An image state above a dielectric film in a pressing field

A film of thickness d = 10 and permittivity 1.5 lies on a substrate of permittivity 4.5, so v = 0.05/z + 0.12Σ (−0.1)ⁿ⁻¹/(z + 10n) over n ≥ 1. In atomic units H = −½ d²/dz² + V on the continuum z > 0, with a hard wall at 0 and V = −v + 0.0002z. Enclose E, the second level.

Bounds are rounded outwards (lower ones down, upper ones up), and coefficients so as to raise the parabola. Gaps and percentages come from the printed numbers.

Near 0, v ≈ 0.05/z + 0.01144, and far out v ≈ (7/44)/z − (120/121)/z². Since V ≥ −(7/44)/z, the Coulomb level with one node, n = 2, gives E ≥ −(7/44)²/(2·2²) = −49/15488. V is concave in z², so it lies below the parabola −0.00208 + 0.000004234z² that touches at z = 35. Its frequency is ω = √0.000008468, so E ≤ −0.00208 + 3.5ω ≤ 0.008105.

Some values, each from the unrounded v:
z | z·v | V | parabola
0.9 | 0.0594 | −0.0658 | −0.00208
3 | 0.0762 | −0.0248 | −0.00204
8 | 0.100 | −0.0109 | −0.00181
20 | 0.124 | −0.00222 | −3.86e-4
30 | 0.133 | 0.00155 | 0.00173
50 | 0.142 | 0.00716 | 0.00851
80 | 0.148 | 0.0142 | 0.0250
200 | 0.154 | 0.0392 | 0.167

Temple's E ≥ ⟨H⟩ − variance/(ρ − ⟨H⟩) needs a floor ρ under all but two levels. Counting nodes in a staircase below V gives ρ = 0.01051.

Lehmann's and Ritz's bounds from z (1 + (α − 0.05)z)exp(−αz), with a geometric sequence of α chosen afresh in each row. The moments (uncertified) are Ritz's, and the variance is that of the mixture with the highest Temple bound. Gaps are relative to the last ⟨v⟩.
functions | first α | ratio | ⟨z⟩ | ⟨v⟩ | variance | lower | upper | gap/⟨v⟩ | seconds, given the α
2 | 0.089 | 1.5 | 34.7 | 0.00549 | 3.0e-6 | 0.00531 | 0.00598 | 0.11 | 0.01
3 | 0.12 | 1.2 | 31.8 | 0.00576 | 4.8e-7 | 0.00561 | 0.00572 | 0.019 | 0.02
4 | 0.09 | 1.2 | 30.9 | 0.00583 | 3.5e-7 | 0.005641 | 0.005672 | 0.0053 | 0.02
6 | 0.08 | 1.2 | 30.5 | 0.00586 | 4.2e-8 | 0.0056546 | 0.0056568 | 3.8e-4 | 0.03
9 | 0.09 | 1.2 | 30.5 | 0.00586 | 2.1e-9 | 0.00565604 | 0.00565617 | 2.2e-5 | 0.04
13 | 0.08 | 1.2 | 30.5 | 0.00586 | 9.2e-12 | 0.0056561348 | 0.0056561367 | 3.2e-7 | 0.06

So 0.0056561348 ≤ E ≤ 0.0056561367. Half of the variance comes from z < 33 with two functions, and from z < 81 with 13. Relative to ⟨v⟩, the earlier lower bound falls short of the best upper one by 151% (Coulomb).

Some low levels:
level | parabola | lower | upper
1 | 0.00017 | −0.0022046 | −0.0022045
2 | 0.008105 | 0.0056561 | 0.0056562
3 | 0.013208 | 0.0106795 | 0.0106801
4 | 0.01739 | 0.0147463 | 0.0147495